Slowest relaxation of a stirred mixture of 4 species

N particles react by
2A ⇌ B + D, k = 1 forward, 9 back
A + B ⇌ A + C, k = 3 forward, 3 back
A + D ⇌ B + C, k = 2 forward, 6 back
A + D ⇌ 2D, k = 1 forward, 3 back
2B ⇌ B + D, k = 2 forward, 2 back
B + D ⇌ C + D, k = 2 forward, 2 back
at rates k·nn′/N, or k·n(n − 1)/N for like reactants. Bound the master equation's least nonzero decay rate Δ, over all compositions, as N → ∞.

All bounds are rounded outwards (lower ones down, upper ones up). The percentage width comes from the printed bounds.

Write dp/dt = −Hp/N. Detailed balance holds at A:B:C:D = 3:1:1:1, so H is similar to a sum of positive terms hᵢⱼ, one for each pair of particles. Two particles: H = [[2,0,−9,0], [0,4,−2,0], [−2,−4,13,−2], [0,0,−2,2]] on AA,BB,BD,CD; H = [[3,−3], [−3,3]] on AB,AC; H = [[3,−6,−6], [−2,6,0], [−1,0,6]] on AD,BC,DD; and H = 0 on any other pair. So a pair term has norm at most 15.353.

Upper bounds. The fractions obey a′ = −2a² − 3ad + 6bc + 18bd + 3d², b′ = a² − 3ab + 3ac + 2ad − 2b² − 6bc − 9bd + 2cd, c′ = 3ab − 3ac + 2ad − 6bc + 2bd − 2cd, d′ = a² − ad + 2b² + 6bc − 11bd − 3d². Near an equilibrium, linear observables are eigenfunctions up to an error of order 1/√N, so each nonzero eigenvalue x of the linearized dynamics is at least Δ. Among the species present, its matrix is minus the Jacobian. For absent species it is instead minus the rate matrix of one such particle in that background, which counts as lost when a reaction leaves two of them. For example, by composition A:B:C:D,
0:0:1:0 has [[3,0,0,0], [0,6,0,0], [0,0,0,0], [0,0,0,2]], x(x − 2)(x − 3)(x − 6) = 0, so Δ ≤ 2.
3:1:1:1 has [[15,−24,−6,−15], [−8,28,−5,1], [−2,−5,17,−6], [−5,1,−6,20]]/6, x(12x³ − 160x² + 670x − 895) = 0, so Δ ≤ 3.031.

Lower bounds. H² sums products of pair terms that coincide (≥ 0), share one particle (T) or are disjoint (R ≥ 0). If T + tR ≥ κH for n particles and some fixed t, averaging over the n-subsets of N particles gives T + tR(n − 3)/(N − 3) ≥ κH(N − 2)/(n − 2). For large N the left side is at most H², so Δ ≥ κ/(n − 2).

Lower bounds on Δ as n grows. Knabe's version uses only the n-particle gap ε and the pair term's norm, and the other columns are κ/(n − 2):
n | largest matrix | gap ε of H ≥ | Knabe (ε − 15.353)/(n − 2) | t = 0 | t = 1 | t = 100 | seconds
3 | 19 | 0.6174 | none | fails (≈ −5.9) | fails (≈ −5.9) | fails (≈ −5.9) | 0.02
4 | 34 | 1.973 | none | fails (≈ −3.4) | fails (≈ −2.2) | 0.0634 | 0.03
5 | 55 | 4.005 | none | fails (≈ −2.1) | fails (≈ −0.77) | 1.934 | 0.03
7 | 119 | 9.894 | none | fails (≈ −0.87) | 0.745 | 1.985 | 0.06
10 | 285 | 17.31 | 0.244 | fails (≈ −0.12) | 1.73 | 1.9922 | 0.3

So 1.9922 ≤ Δ ≤ 2, a width of 0.39% of the upper bound. A worst state (uncertified) at n = 10, t = 100 has mean composition ≈0:≈0:90:10%, against 0:0:100:0% for the best equilibrium above.